Weighted Anderson clusters for the spin-(3/2, ½, ½, ½, ½) Heisenberg kagome strip

Each cell n ∈ ℤ has spins aₙ, bₙ, cₙ, dₙ and fₙ of lengths 3/2, ½, ½, ½ and ½ (ħ = 1), and

H = Σₙ [aₙ·cₙ + bₙ·cₙ + cₙ·dₙ + cₙ·fₙ + 0.5 (aₙ·dₙ + bₙ·fₙ) + dₙ·aₙ₊₁ + fₙ·bₙ₊₁].

Bound the ground-state energy per cell, e, by sharing each coupling among its copies in a finite cluster, equally and then optimally.

Gaps come from the printed, rounded bounds.

If the translates of K add up to H, then e is at least K's lowest level. All bounds are verified and rounded outwards. On the consecutive sites a₁, b₁, c₁, d₁, f₁, a₂, b₂ (written a₁…b₂), equal shares give

K = a₁·c₁ + b₁·c₁ + c₁·d₁ + c₁·f₁ + (1/2) (a₁·d₁ + b₁·f₁) + d₁·a₂ + f₁·b₂.

The lowest sectors of K begin at −3.451 for total spin ½ (20 multiplets), −3.578 for 3/2 (29), −3.7072 for 5/2 (26) and −2.816 for 7/2 (16). So e ≥ −3.708.

On a₁…c₂, equal shares give

K = (1/2) (a₁·c₁ + a₂·c₂ + b₁·c₁ + b₂·c₂ + a₁·d₁ + b₁·f₁) + c₁·d₁ + c₁·f₁ + d₁·a₂ + f₁·b₂.

The lowest sectors of K begin at −3.355 for total spin 0 (20 multiplets), −3.538 for 1 (49), −3.637 for 2 (55) and −3.235 for 3 (42). So e ≥ −3.637.

The lowest multiplet has ⟨a₁·c₁⟩ = −1.03 and ⟨a₂·c₂⟩ = −1.22; ⟨b₁·c₁⟩ = −0.29 and ⟨b₂·c₂⟩ = −0.14. To first order, moving part of a positive coupling to a copy with a higher mean raises the level. Optimizing and rounding gives

K = 0.75 a₁·c₁ + 0.25 a₂·c₂ + 0.5 b₁·c₁ + 0.5 b₂·c₂ + c₁·d₁ + c₁·f₁ + 0.5 a₁·d₁ + 0.5 b₁·f₁ + d₁·a₂ + f₁·b₂.

The lowest sectors of K begin at −3.337 for total spin 0, −3.501 for 1, −3.6132 for 2 and −3.248 for 3. So e ≥ −3.614. This cluster's −3.613 in the table below uses the shares before rounding.

Matrix-product states of bond dimension χ give e ≤ −3.020 (χ = 2), −3.432 (χ = 4), −3.502 (χ = 8), −3.510 (χ = 16) and −3.511 (χ = 32 to 48). For 11 of the 22 clusters tried, picked by their results, the table has the lower bound with equal shares, that level's total spin, and the bound with optimized shares. A gap is the distance to −3.511 as a fraction of |e| ≈ 3.511.

cluster | spins | states | equal shares | total spin | gap | optimized | gap | time
a₁…b₂ | 7 | 512 | −3.708 | 5/2 | 5.6% | −3.708 | 5.6% | 0.01 s
b₁…d₂ | 8 | 512 | −4.246 | 0 | 21% | −3.861 | 10% | 0.04 s
c₁…f₂ | 8 | 512 | −4.090 | 0 | 16% | −3.791 | 8.0% | 0.05 s
a₁…c₂ | 8 | 1024 | −3.637 | 2 | 3.6% | −3.613 | 2.9% | 0.06 s
d₁…a₃ | 8 | 1024 | −3.693 | 2 | 5.2% | −3.684 | 4.9% | 0.04 s
f₁…b₃ | 8 | 1024 | −3.637 | 2 | 3.6% | −3.637 | 3.6% | 0.02 s
d₁…b₃ | 9 | 2048 | −3.631 | 3/2 | 3.4% | −3.618 | 3.0% | 0.05 s
f₁…c₃ | 9 | 2048 | −3.657 | 3/2 | 4.2% | −3.586 | 2.1% | 0.1 s
d₁…c₃ | 10 | 4096 | −3.677 | 1 | 4.7% | −3.574 | 1.8% | 0.2 s
c₁…c₃ | 11 | 8192 | −3.875 | 3/2 | 10% | −3.563 | 1.5% | 0.3 s
b₁…c₃ | 12 | 16384 | −3.868 | 1 | 10% | −3.557 | 1.3% | 0.7 s

So −3.557 ≤ e ≤ −3.511. The lower bound comes from the row b₁…c₃, whose shares are listed below. The cluster b₁…d₂, which cuts a₁·c₁, a₁·d₁, f₀·b₁ on the left and c₂·f₂, b₂·f₂, d₂·a₃ on the right, leaves an optimized gap of 0.350, which is 3.4 times the 0.102 of a₁…c₂, which cuts d₀·a₁, f₀·b₁ on the left and c₂·d₂, c₂·f₂, a₂·d₂, b₂·f₂ on the right.

On b₁…c₃, the rounded shares below, listed from left to right, prove e ≥ −3.557. At the optimum, some state of the lowest level gives all copies of a term one mean. The means are uncertified.

term | copies' means at equal shares | new shares | common mean at the optimum | trial state
aₙ·cₙ | −1.17, −1.23 | 0.94, 0.06 | −1.148 | −1.150
bₙ·cₙ | −0.58, −0.16, −0.09 | 0.03, 0.76, 0.21 | −0.159 | −0.156
cₙ·dₙ | −0.26, 0.15 | −0.09, 1.09 | 0.031 | 0.017
cₙ·fₙ | −0.25, −0.14 | 0.22, 0.78 | −0.168 | −0.154
aₙ·dₙ | −0.79 | 0.5 | −0.432 | −0.332
bₙ·fₙ | 0.15, −0.06 | 0.11, 0.39 | −0.081 | −0.045
dₙ·aₙ₊₁ | −1.15, −1.04 | 0.2, 0.8 | −1.199 | −1.205
fₙ·bₙ₊₁ | −0.66, −0.70 | 0.61, 0.39 | −0.656 | −0.674

With coupling J on aₙ·cₙ, bₙ·cₙ, cₙ·dₙ, cₙ·fₙ, dₙ·aₙ₊₁ and fₙ·bₙ₊₁, the cluster a₁…c₂ has these rounded best shares. The upper bounds use χ ≤ 16.

J | equal-share bound | shares of aₙ·cₙ | bₙ·cₙ | e ≥ | e ≤
0.25 | −1.439 | 0.15, 0.1 | 0.25, 0 | −1.416 | −1.372
0.5 | −2.054 | 0.3, 0.2 | 0.32, 0.18 | −2.049 | −1.938
1.5 | −5.371 | 1.4, 0.1 | 0.9, 0.6 | −5.307 | −5.206
2 | −7.151 | 1.9, 0.1 | 1.1, 0.9 | −7.065 | −6.949